A donor in an oblate valley and a parabolic well

The masses along x, y and z are 1, 1 and 0.5. In effective atomic units H = ½p_x² + ½p_y² + p_z² + z² − 1/r. Enclose E, the lowest level with L_z = m = 0 and even parity under z → −z, in the 3D continuum.

Bounds are rounded outwards (lower ones down, upper ones up). Gaps and percentages come from the printed numbers.

Without the attraction the spectrum starts at E₀ = 1, the zero-point energy of the well.

Lowering every inverse mass to 1 and dropping the harmonic term leaves a Coulomb level with n = 1, so E ≥ −1/(2·1·1²) ≥ −0.5000. From above, the trial function e^(−λr) with nℓ = 1s has ⟨H⟩ = (2/3)λ² − λ + 1/λ², and λ = 1.4 gives E ≤ 0.4169.

To prove E ≥ ε, show that H − ε has no negative eigenvalue. For a share t of the kinetic energy, write H − ε = [t(p² + λ²)/2 − 1/r] + W. The bracket is diagonal in the Sturmians, which are Coulomb functions with the common exponent λ and ⟨1/r⟩ = 1. Its entries are tλn − 1, with n = radial nodes + ℓ + 1, so only the first few are negative. W is a sum of squares ‖Xψ‖². Projecting each Xψ on a few Sturmians can only lower it, and leaves a finite matrix (Bazley–Fox).

Take t = 1, λ = 0.81 and ε = 0.1719, so that W = 0.5|p_z − iz|² + 0.5z² + 0.00005 in this sector, where |X|² means X†X. Drop the last term, which is positive. Let c₁ to c₈ be ψ's coefficients on (nℓ) = 1s, 2s, 3s, 3d, 4s, 4d, 5s, 5d. The bracket is nonnegative on all others, and on these it gives
  −0.19c₁² + 0.62c₂² + 1.43c₃² + 1.43c₄² + 2.24c₅² + 2.24c₆² + 3.05c₇² + 3.05c₈².
Projected on n ≤ 3, the term in |p_z − iz|² adds
  0.4451(c₁ − 3.375c₂ + 3.904c₃ + 4.846c₄ − 1.841c₅ − 2.851c₆ + 0.3101c₇ + 0.5190c₈)²
  + 0.4439(c₂ − 4.792c₃ − 1.848c₄ + 5.033c₅ + 6.249c₆ − 1.422c₇ − 2.380c₈)².
The term in z² adds
  0.9408(c₁ − (3√2/2)c₂ + √3 c₃ + √6 c₄ − (1/2)c₅ − c₆)²
  + 2.352(c₂ − √6 c₃ − (4√3/5)c₄ + (3√2/2)c₅ + (9√2/5)c₆ − (√10/5)c₇ − (2√7/5)c₈)².
The sum has the diagonal 1.20, 12.7, 35.3, 23.6, 25.8, 39.4, 4.93, 8.32. Eliminating c₈ down to c₁ gives the pivots 8.32, 3.74, 14.8, 3.50, 11.0, 2.31, 1.39, 0.012. With no negative pivots, E ≥ 0.1719.

Now every square is projected on n ≤ N + 1 and ℓ ≤ max ℓ + 1. The upper bound is Rayleigh–Ritz's on n ≤ N, with its own λ, and both are checked in interval arithmetic.
N | max ℓ | functions | λ | t | lower | upper | gap/binding | seconds, given λ
1 | 0 | 1 | 2 | 0.32 | 0.179 | 0.42 | 0.33 | 0.04
2 | 1 | 2 | 1.9 | 0.33 | 0.228 | 0.340 | 0.16 | 0.07
3 | 2 | 4 | 2.4 | 0.21 | 0.260 | 0.300 | 0.055 | 0.06
5 | 4 | 9 | 3 | 0.14 | 0.2744 | 0.2811 | 0.0093 | 0.05
7 | 6 | 16 | 3 | 0.14 | 0.2775 | 0.27950 | 0.0028 | 0.05
10 | 9 | 30 | 3 | 0.14 | 0.27855 | 0.279217 | 9.3e-4 | 0.07
14 | 13 | 56 | 4 | 0.084 | 0.27898 | 0.279181 | 2.8e-4 | 0.08
20 | 17 | 108 | 6 | 0.038 | 0.279120 | 0.2791778 | 8.0e-5 | 0.08
28 | 21 | 198 | 6 | 0.038 | 0.279159 | 0.2791775 | 2.6e-5 | 0.1
40 | 27 | 378 | 10 | 0.014 | 0.2791727 | 0.2791775 | 6.7e-6 | 0.3
55 | 35 | 684 | 12 | 0.0099 | 0.2791760 | 0.2791775 | 2.1e-6 | 1
The binding energy obeys 0.7208225 ≤ E₀ − E ≤ 0.7208240, and relative gaps use its lower end. The earlier lower bounds fall short of the best upper one by 108% (heaviest mass) and 15% (the worked projection).

At N = 28 and ε = 0.279159, W = 0.481(p_x² + p_y²) + 0.981|p_z − iz|² + 0.019z² + 0.017841. Without the term in p_x² + p_y², the bound is −2.0; without |p_z − iz|², the bound is −0.13; without z², the bound is 0.2710.

Keeping only the lowest angular momenta, at N = 28 and the same λ, with t searched afresh:
max ℓ | its weight in ψ at N = 55 (uncertified) | lower | upper
0 | 0.97435 | 0.2707 | 0.325
2 | 0.02352 | 0.27845 | 0.2862
4 | 0.00192 | 0.27908 | 0.2802
6 | 1.8e-4 | 0.279148 | 0.27935
8 | 2.2e-5 | 0.279157 | 0.279207

The best Ritz function's moments (uncertified), with the first trial's in brackets, are ⟨1/r⟩ ≈ 1.14 (1.40), ⟨x² + y²⟩ ≈ 1.56 (1.02), ⟨z²⟩ ≈ 0.425 (0.510), ⟨p_x² + p_y²⟩ ≈ 0.787 (1.31) and ⟨p_z²⟩ ≈ 0.603 (0.653).

Other levels, bounded the same way:
sector | level | lower | upper | level − E ≥ | ≤
m = 1, even in z | 1 | 0.80548 | 0.80550 | 0.52630 | 0.52633
m = 2, even in z | 1 | 0.9216 | 0.9240 | 0.6424 | 0.6449

Varying the coefficient of z²:
coefficient of z² | E₀ | binding at least | at most
0.16 | 0.4 | 0.59718 | 0.59724
0.64 | 0.8 | 0.68813 | 0.68820
1 | 1 | 0.72082 | 0.72083
2.56 | 1.6 | 0.79435 | 0.79442